Ising model on the fcc lattice of corners and face centres: how to share the energy among clusters

The infinite fcc lattice of corners and face centres consists of the integer points (x, y, z) with no odd coordinate (type A) or two (type B), with metric R² = x² + y² + z². Each site has a spin σ = ±1, and H = Σ J σᵢσⱼ − Σ h σᵢ, counting each pair once, with couplings labelled by symmetry class.

class | R² | example | pairs per site
1 | 2 | (0,0,0) to (1,1,0), A–B | 3
1′ | 2 | (1,1,0) to (1,0,1), B–B | 3
2 | 4 | (−1,1,0) to (1,1,0), B–B, ends share 2 class-1 neighbours | 3/2

Bound the ground-state energy per site, E₀, for (J₁, J₁′, J₂, h) = (3, 3, −1, 2), (3, 2, 1, 9) and (3, 3, 2, 5).

With spatial averages M = ⟨σ⟩ and C = ⟨σᵢσⱼ⟩, the energy per site is E = 3J₁C₁ + 3J₁′C₁′ + (3/2)J₂C₂ − (1/4)hM_A − (3/4)hM_B. If a cluster's energy ε averages to E over its symmetry images, then E₀ ≥ min ε. Equal shares divide each coefficient by the number of such terms in the cluster. Optimized shares, from a linear program, move weight between terms that are congruent under the lattice's symmetries. Consistent marginals also allow differences of congruent products that are not in H, which average to zero too. Every bound is checked exactly on all states. The clusters need not be nested, and a site's letter also stands for its value.

sites | cluster | terms in M_A, M_B, C₁, C₁′, C₂ | states up to symmetry
6 | a (1,0,−1), b (1,−1,0), c (0,0,0), d (2,0,0), e (1,1,0), f (1,0,1) | 2, 4, 8, 4, 2 | 18
9 | a (−1,0,−1), b (1,0,−1), c (−1,−1,0), d (1,−1,0), e (0,0,0), f (−1,1,0), g (1,1,0), k (−1,0,1), l (1,0,1) | 1, 8, 8, 8, 8 | 68
13 | a (0,−1,−1), b (−1,0,−1), c (1,0,−1), d (0,1,−1), e (−1,−1,0), f (1,−1,0), g (0,0,0), k (−1,1,0), l (1,1,0), m (0,−1,1), o (−1,0,1), p (1,0,1), r (0,1,1) | 1, 12, 12, 24, 12 | 288
14 | a (0,−1,−1), b (2,−1,−1), c (1,0,−1), d (0,1,−1), e (2,1,−1), f (1,−1,0), g (0,0,0), k (2,0,0), l (1,1,0), m (0,−1,1), o (2,−1,1), p (1,0,1), r (0,1,1), s (2,1,1) | 2, 12, 16, 20, 10 | 1326

The 6-site cluster can be checked by hand. The table below lists its states up to symmetry, with their sums of the terms in M_A, M_B, C₁, C₁′, C₂, and their energies.
For (3, 3, −1, 2), equal shares for (M_A, M_B, C₁, C₁′, C₂) are (−1/4, −3/8, 9/8, 9/4, −3/4), which gives ε₁ ≥ −11.
For (3, 2, 1, 9), equal shares are (−9/8, −27/16, 9/8, 3/2, 3/4), which gives ε₂ ≥ −27/4.
For (3, 3, 2, 5), equal shares are (−5/8, −15/16, 9/8, 9/4, 3/2), which gives ε₃ ≥ −29/4.

abcdef | sums of its terms | 8ε₁ | 16ε₂ | 16ε₃
++++++ | 2, 4, 8, 4, 2 | 116 | 120 | 256
+++++− | 2, 2, 4, 0, 0 | 26 | −18 | 22
++++−− | 2, 0, 0, 0, −2 | 8 | −60 | −68
+++−++ | 0, 4, 0, 4, 2 | 48 | 12 | 132
+++−+− | 0, 2, 0, 0, 0 | −6 | −54 | −30
+++−−− | 0, 0, 0, 0, −2 | 12 | −24 | −48
++−−++ | −2, 4, −8, 4, 2 | −20 | −96 | 8
++−−+− | −2, 2, −4, 0, 0 | −38 | −90 | −82
++−−−− | −2, 0, 0, 0, −2 | 16 | 12 | −28
+−++−+ | 2, 0, 0, −4, 2 | −88 | −108 | −116
+−++−− | 2, −2, −4, 0, 0 | −34 | −54 | −62
+−+−−+ | 0, 0, 0, −4, 2 | −84 | −72 | −96
+−+−−− | 0, −2, 0, 0, 0 | 6 | 54 | 30
+−−−−+ | −2, 0, 0, −4, 2 | −80 | −36 | −76
+−−−−− | −2, −2, 4, 0, 0 | 46 | 162 | 122
−−++−− | 2, −4, −8, 4, 2 | −4 | 48 | 88
−−+−−− | 0, −4, 0, 4, 2 | 72 | 228 | 252
−−−−−− | −2, −4, 8, 4, 2 | 148 | 408 | 416

For (3, 3, −1, 2), take σ = −1 only where z ≡ 1 mod 2 (4-site cell). Its moments (M_A, M_B, C₁, C₁′, C₂) are (1, −1/3, −1/3, −1/3, 1), so E₀ ≤ −15/2. The table gives a lowest state of each cluster under equal shares, and its lower bounds. Gaps, in brackets, are relative to the ordering energy (a uniformly random configuration’s energy minus this one’s), 15/2. Consistent marginals gain nothing over optimized shares on these clusters. An entry “same” repeats the bound to its left.

sites | lowest state | equal | optimized
6 | +−++−+ | −11 (47%) | same
9 | ++−−+−−++ | −11 (47%) | same
13 | ++++−−−−−++++ | −15/2 | same
14 | +++++−−−−+++++ | −83/10 (11%) | −15/2

So E₀ = −15/2. On 14 sites equal shares pick +++++−−−−+++++, which, averaged over the cluster's symmetries, gives ⟨c⟩ = 0 but ⟨a⟩ = 1, although these are congruent.

For (3, 2, 1, 9), take σ = −1 on type A and σ = +1 on type B. Its moments are (−1, 1, −1, 1, 1), so E₀ ≤ −6. Gaps, in brackets, are relative to the ordering energy, 6. Consistent marginals gain nothing over optimized shares on these clusters.

sites | lowest state | equal | optimized
6 | +−++−+ | −27/4 (13%) | same
9 | +−−++−++− | −33/4 (38%) | −27/4 (13%)
13 | ++++++−++++++ | −6 | same
14 | ++−++−++−++−++ | −33/5 (10%) | −6

So E₀ = −6. On 9 sites equal shares pick +−−++−++−, which gives ⟨ak⟩ = 1 but ⟨ab⟩ = −1.

For (3, 3, 2, 5), take σ = −1 only at (1,0,−1), (1,1,0), (0,1,1), (0,3,1), (1,1,2), (1,0,3), with periods (2,2,0), (2,−2,0), (2,0,4) (16-site cell). Its moments are (1, 0, 0, −1/3, −1/3), so E₀ ≤ −21/4. Gaps, in brackets, are relative to the ordering energy, 21/4. Consistent marginals gain nothing over optimized shares on these clusters.

sites | lowest state | equal | optimized
6 | +−++−+ | −29/4 (38%) | same
9 | +−−++−++− | −41/4 (95%) | −29/4 (38%)
13 | ++−−−++−+−+−+ | −21/4 | same
14 | ++−++−++−−−+−− | −259/40 (23%) | −21/4

So E₀ = −21/4.

The linear programs for the two largest clusters took 0.1 s on 13 sites and 0.4 s on 14 sites.